Quantum free energy of scalar vibrations on a two-dimensional net with coordination 3 and 5 at T = 1/4

The infinite net has sites A, B, C and D in each cell (r₁,r₂). The bonds are A–B(−1,0), A–C, A–C(0,−1), B–C, B–C(1,0), B–D, B–D(0,−1), C–D and their translates, where a bare letter means cell 0. Each site has one displacement u, with mass 2 on A, D and 1 on B, C. Bonds have energy ½κ(u − u′)², with κ = 1 on every bond. With ħ and Boltzmann's constant 1, bound W, the excess of the quantum over the classical free energy per mode.

Bounds are rounded outwards (lower ones down, upper ones up), and the gaps between them come from the printed numbers.

W is the mean of g = T ln(sinh y/y), y = 2√x, over the eigenvalues x = ω² of D, the matrix of force constants with each row divided by the mass of its site. As a sum of T ln(1 + x/ν²) over Matsubara frequencies ν, g(x) has derivatives of alternating sign. The absolute entries of D map the site weights (1, 3, 3, 1) to (6, 24, 24, 6), at most 8 times as much, so x ≤ 8.

Each of the two sites A and D has three springs to mass 1, so Dᵢᵢ = 3/2 and (D²)ᵢᵢ = (3/2)² + 3×1/2 = 15/4.
Each of the two sites B and C has three springs to mass 2 and two springs to mass 1, so Dᵢᵢ = 5 and (D²)ᵢᵢ = 5² + 3×1/2 + 2×1 = 57/2.

For k = 0, 1, …, the moments mₖ = ⟨xᵏ⟩ begin 1, 13/4, 129/8, 1477/16, 17889/32, 223493/64, 2852817/128, 37011141/256. The means of (8 − x)xᵏ begin 19/4, 79/8, 587/16, 5743/32, 62731/64, 723071/128.

A Gauss, Radau or Lobatto rule replaces the spectrum by a few weighted nodes with the same moments up to order K, fixing none, one or both ends of x's range as nodes. The others are the roots of a polynomial that is orthogonal under the weight which vanishes at those ends. The rule integrates a Hermite interpolant of g, whose remainder has one sign, so rules with a node at 0 give lower bounds and the others upper bounds.
K = 1: Lobatto gives (19/32) g(0) + (13/32) g(8), so W ≥ 0.328.
   Gauss gives g(13/4), so W ≤ 0.408.
K = 2: Radau gives (89/258) g(0) + (169/258) g(129/26), so W ≥ 0.371.
   Radau gives (361/450) g(79/38) + (89/450) g(8) ≈ 0.22630 + 0.15975, so W ≤ 0.387.
K = 3: Lobatto gives (307/1174) g(0) + 0.6203 g(587/158) + (80/677) g(8) ≈ 0 + 0.2810 + 0.0954, so W ≥ 0.3764.
   Gauss, from the roots of 178x² − 1277x + 1280, gives 0.57074 g(1.2046) + 0.42926 g(5.9695) ≈ 0.1003 + 0.2798, so W ≤ 0.3801.
K = 4: Radau, from the roots of 1280x² − 10506x + 15769, gives 0.143605 g(0) + 0.490401 g(1.9773) + 0.365994 g(6.2305) ≈ 0 + 0.13260 + 0.24623, so W ≥ 0.37883.
   Radau, from the roots of 2456x² − 15686x + 13641, gives 0.51760 g(1.0385) + 0.432452 g(5.34832) + 0.049948 g(8) ≈ 0.07969 + 0.25953 + 0.04034, so W ≤ 0.37956.
K = 5: Lobatto, from the roots of 54564x² − 396152x + 480131, gives 0.09644 g(0) + 0.476700 g(1.53764) + 0.3942596 g(5.722680) + 0.032598 g(8) ≈ 0 + 0.103870 + 0.248959 + 0.026330, so W ≥ 0.37915.
   Gauss, from the roots of 18116x³ − 206936x² + 641027x − 418828, gives 0.453345 g(0.888281) + 0.285568 g(3.95684) + 0.261087 g(6.57771) ≈ 0.06059 + 0.13593 + 0.18284, so W ≤ 0.37936.
K = 6: Radau, from the roots of 418828x³ − 5246088x² + 18611131x − 15373209, gives 0.05315 g(0) + 0.4543200 g(1.183588) + 0.2839854 g(4.599287) + 0.208541 g(6.74276) ≈ 0 + 0.0786335 + 0.1519149 + 0.1487317, so W ≥ 0.379280.
   Radau, from the roots of 740876x³ − 7576656x² + 20555307x − 12206143, gives 0.418427 g(0.823837) + 0.242978 g(3.25059) + 0.3210818 g(6.152195) + 0.01751313 g(8) ≈ 0.0522039 + 0.0989788 + 0.2139991 + 0.0141455, so W ≤ 0.379328.

Gaps are relative to the last row's midpoint, W ≈ 0.379, and K = 9 is skipped.
K | W ≥ | W ≤ | gap/W
6 | 0.379280 | 0.379328 | 0.013%
7 | 0.379289 | 0.379302 | 0.0034%
8 | 0.3792938 | 0.3792976 | 0.0010%
10 | 0.37929565 | 0.37929592 | 7.1×10⁻⁵%
These rules and 20 exact moments took 0.09 s. The Wigner–Kirkwood series begins 13/24 − 43/120 + 211/405 − 5963/6300 ≈ −0.2422, with growing terms from the second on. At K = 8, knowing only x ≤ 16 gives W ≤ 0.3792994, and having no ceiling W ≤ 0.3793013, which multiply the gap by 1.5 and 2.0.

The derivatives of √x and ln x alternate too, so the K = 10 rules put the zero-point energy per mode at 0.8271 ≤ ⟨ω⟩/2 ≤ 0.8299. For the classical free energy T⟨ln(ω/T)⟩ they give only the upper bound 0.4464, since the lower rule has a node at ω = 0.